Bounds on ⟨1/r₂⟩ and ⟨1/r₁₂⟩ in the lowest S state of charges −1, −1, +5 with masses 3, 1, ∞

Particles 1, 2 and 3 have charges −1, −1, +5 and masses 3, 1, ∞, and move in continuous space. With ħ = 1,
H = p₁²/6 + p₂²/2 − 5/r₁ − 5/r₂ + 1/r₁₂,
where r₁ and r₂ are measured from particle 3.
The S sector has L = 0 and even parity. Enclose ⟨1/r₂⟩ and ⟨1/r₁₂⟩ in the lowest S state of the exact problem.

Bounds and intervals are rounded outwards (lower ends down, upper ends up). Percentages come from the printed bounds.

Let E(h) be the sector's lowest level for H + hO. The exact state of H is a trial function for it, so E(h) ≤ E(0) + h⟨O⟩, and for h > 0
(E(h) − E(0))/h ≤ ⟨O⟩ ≤ (E(0) − E(−h))/h.
Both sides need lower bounds on E(±h), but only an upper bound on E(0), which Rayleigh–Ritz gives. The lower bounds are Temple's E ≥ ⟨H⟩ − σ²/(ρ − ⟨H⟩), with σ² the variance of Lehmann's optimal function. The number ρ bounds the second level of H ± hO from below. It comes from a comparison atom with a fixed centre, by Bazley's projection, which replaces 1/r₁₂ by the inverse of the matrix of r₁₂ on a few hydrogenic states. If each energy is enclosed to within δ, then for small h the interval's width is about |E″|h + 2δ/h, and the two errors balance at h = √(2δ/|E″|).

O = 1/r₂ in the S state. The functions are
ψ = P(Ω) exp(−15r₁ − 7.4r₂) + P(Ω − 1) exp(−22r₁ − 5r₂) + P(Ω − 1) exp(−25r₁ − 25r₂),
where each P(n) is any polynomial of degree n in r₁, r₂, r₁₂ (absent for n < 0).
h | ⟨O⟩ at Ω = 2 (18 terms, 0.2 s) | ⟨O⟩ at Ω = 4 (75 terms, 2 s) | ⟨O⟩ at Ω = 6 (196 terms, 20 s)
0.1 | [2.9, 5.3] | [4.16, 4.29] | [4.17, 4.29]
0.03 | [0.4, 7.8] | [4.192, 4.259] | [4.210, 4.243]
0.01 | [−7, 15] | [4.16, 4.29] | [4.220, 4.233]
0.003 | [−33, 41] | [4.05, 4.40] | [4.2231, 4.2300]
0.001 | [−105, 113] | [3.7, 4.8] | [4.220, 4.233]
0.0003 | [−358, 367] | [2.5, 6.0] | [4.208, 4.245]
At h = −0.003, H + hO = (1/6)p₁² + 0.5p₂² − 5/r₁ − 5.003/r₂ + 1/r₁₂. Without the repulsion its second level is 1s2s at −40.629, and projecting on 7 states gives −39.714, which rounds down to ρ = −39.72. The last column's entry at h = 0.003 comes from E(−0.003) ≥ −45.8863819, E(0) ≤ −45.8736919 and E(0.003) ≥ −45.8610225, and the others likewise from bounds that aren't shown. The Ritz functions themselves give ⟨O⟩ = 4.3002, 4.2270 and 4.2266, uncertified. Second differences of Ritz values give |E″| ≈ 1.1, so the balance predicts h ≈ 0.030 at Ω = 4 (δ = 5.1e-4) and h ≈ 0.0031 at Ω = 6 (δ = 5.4e-6), and is quoted only where it fits the table.

O = 1/r₁₂ in the S state.
h | ⟨O⟩ at Ω = 2 (18 terms, 0.09 s) | ⟨O⟩ at Ω = 4 (75 terms, 2 s) | ⟨O⟩ at Ω = 6 (196 terms, 20 s)
0.1 | [2.5, 4.8] | [3.750, 3.830] | [3.756, 3.826]
0.03 | [0.0, 7.3] | [3.762, 3.818] | [3.780, 3.802]
0.01 | [−8, 15] | [3.73, 3.85] | [3.7871, 3.7952]
0.003 | [−33, 40] | [3.61, 3.97] | [3.7883, 3.7940]
0.001 | [−105, 113] | [3.2, 4.3] | [3.785, 3.797]
0.0003 | [−359, 366] | [2.0, 5.5] | [3.773, 3.810]
At h = −0.003, H + hO = (1/6)p₁² + 0.5p₂² − 5/r₁ − 5/r₂ + 0.997/r₁₂. Without the repulsion its second level is 1s2s at −40.625, and projecting on 7 states gives −39.714, which rounds down to ρ = −39.72. The last column's entry at h = 0.003 comes from E(−0.003) ≥ −45.8850739, E(0) ≤ −45.8736919 and E(0.003) ≥ −45.8623270, and the others likewise from bounds that aren't shown. The Ritz functions themselves give ⟨O⟩ = 3.8538, 3.7915 and 3.7912, uncertified. Second differences of Ritz values give |E″| ≈ 0.69, so the balance predicts h ≈ 0.038 at Ω = 4 (δ = 5.1e-4) and h ≈ 0.0040 at Ω = 6 (δ = 5.4e-6), and is quoted only where it fits the table.

What follows, from the best two ends in each table.
4.2231 ≤ ⟨1/r₂⟩ ≤ 4.2300, a width of 0.16% of its midpoint. By Jensen's inequality ⟨r₂⟩ ≥ 0.236.
3.7883 ≤ ⟨1/r₁₂⟩ ≤ 3.7940, a width of 0.15% of its midpoint. By Jensen's inequality ⟨r₁₂⟩ ≥ 0.263.